The transverse-field Ising model on an 8-site fragment of the face-centred cubic lattice, at Γ = 0.5

With Pauli matrices on 8 sites, H = C − Γ Σ Xᵢ and C = Σ J ZᵢZⱼ over 14 bonds:
J = −1 on 1–2, 1–3, 1–4, 2–4, 2–5, 3–4, 3–5, 3–6, 4–5, 4–6, 4–7, 5–6, 6–7, 6–8
Bound the lowest energy E₀.

Bounds are rounded outwards (lower ones down, upper ones up), and the values g(b) are rounded down before they are summed. Errors come from the printed bounds.

C is least, −14, in 2 configurations, such as all up. So −14 − 8×0.5 = −18 ≤ E₀ ≤ −14. Give each site half of its bonds' energy, of size at most ½Σ|J|. Xᵢ anticommutes with that, so E₀ ≥ −√(0.5² + 0.5²) − √(0.5² + 1²) − 2×√(0.5² + 1.5²) − 2×√(0.5² + 2²) − √(0.5² + 2.5²) − √(0.5² + 3²) ≥ −14.702.

No off-diagonal element is positive, so E₀ ≥ min Hψ/ψ over configurations, for any ψ > 0 (Barta). Take ψ = r^(C/2) with r = 0.6. If flipping site i raises C by 2bᵢ, then Hψ/ψ = Σ g(bᵢ) with g(b) = −b/2 − 0.5×0.6ᵇ, which is at least −3.024 at b = 6, −2.539 at 5, −2.065 at 4, −1.608 at 3, −1.18 at 2, −0.8 at 1, −0.5 at 0, −0.334 at −1, −0.389 at −2, −0.815 at −3, −1.859 at −4, −3.931 at −5, −7.717 at −6. The worst configuration at each value of C:
C | configurations | down spins of the worst | Hψ/ψ
−14 | 2 | {} | g(6) + g(5) + 2g(4) + 2g(3) + g(2) + g(1) ≥ −14.889
−12 | 2 | {1…7} | g(6) + 2g(4) + 3g(3) + g(2) + g(−1) ≥ −13.492
−10 | 2 | {7} | 3g(4) + 3g(3) + g(1) + g(−2) ≥ −12.208
−8 | 6 | {1} | g(5) + 2g(4) + 2g(2) + 2g(1) + g(−3) ≥ −11.444
−6 | 14 | {3} | g(4) + 2g(3) + 2g(2) + 2g(1) + g(−4) ≥ −11.1
−4 | 18 | {6} | g(4) + 2g(3) + 2g(2) + g(0) + g(−1) + g(−5) ≥ −12.406
−2 | 38 | {4} | g(3) + 2g(2) + 3g(1) + g(0) + g(−6) ≥ −14.585
0 | 66 | {1,2,3,5,6,7} | 2g(2) + 3g(1) + g(0) + g(−1) + g(−6) ≥ −13.311
2 | 56 | {1,6} | 2g(2) + g(1) + 2g(0) + g(−1) + g(−3) + g(−5) ≥ −9.24
4 | 36 | {1,2,6} | 4g(0) + 3g(−1) + g(−5) ≥ −6.933
6 | 16 | {2,3,4,6} | 2g(0) + 3g(−1) + g(−2) + g(−3) + g(−4) ≥ −5.065
So Barta's bound is E₀ ≥ −14.889.

The eigenvector certifies −14.37250 ≤ E₀ ≤ −14.37249. It has mean X ≈ 0.18, and weight ≈ 0.91 on the 2 minima of C. Optimized Barta and Rayleigh bounds, with sizes counted after symmetry, and errors from that upper end relative to the 0.37249 that it gains below −14:
  log ψ ∝ C (1 parameter): −14.878 (136%) and −14.258 (31%)
  a weight per bond (10 parameters): −14.497 (33%) and −14.331 (11%)
  + ZᵢZⱼ at distance 2 (17 parameters): −14.391 (5.0%) and −14.358 (3.9%)
  + all ZᵢZⱼ (18 parameters): −14.389 (4.4%) and −14.359 (3.6%)
  + any function of each bᵢ (28 parameters, 0.1 s): −14.37330 (0.22%) and −14.37223 (0.070%)
Minimizing ⟨H⟩ subject only to ⟨O†O⟩ ≥ 0 needs no enumeration. It gives −14.420 (13%; 60 moments) with O spanned by 1 and single Paulis, −14.420 (13%; 133 moments) with bond ZZ too and −14.37292 (0.12%; 683 moments, 0.4 s) with all bond strings.

The two simple lower bounds at other fields, each retuned:
Γ | anticommutation ≥ | r | Barta ≥ | E₀ ≤
0.25 | −14.19 | 0.53 | −14.34 | −14.09
1 | −16.47 | 0.68 | −16.45 | −15.43
3 | −28.28 | 0.8356 | −27.28 | −25.80
10 | −81.44 | 0.9488 | −80.78 | −80.38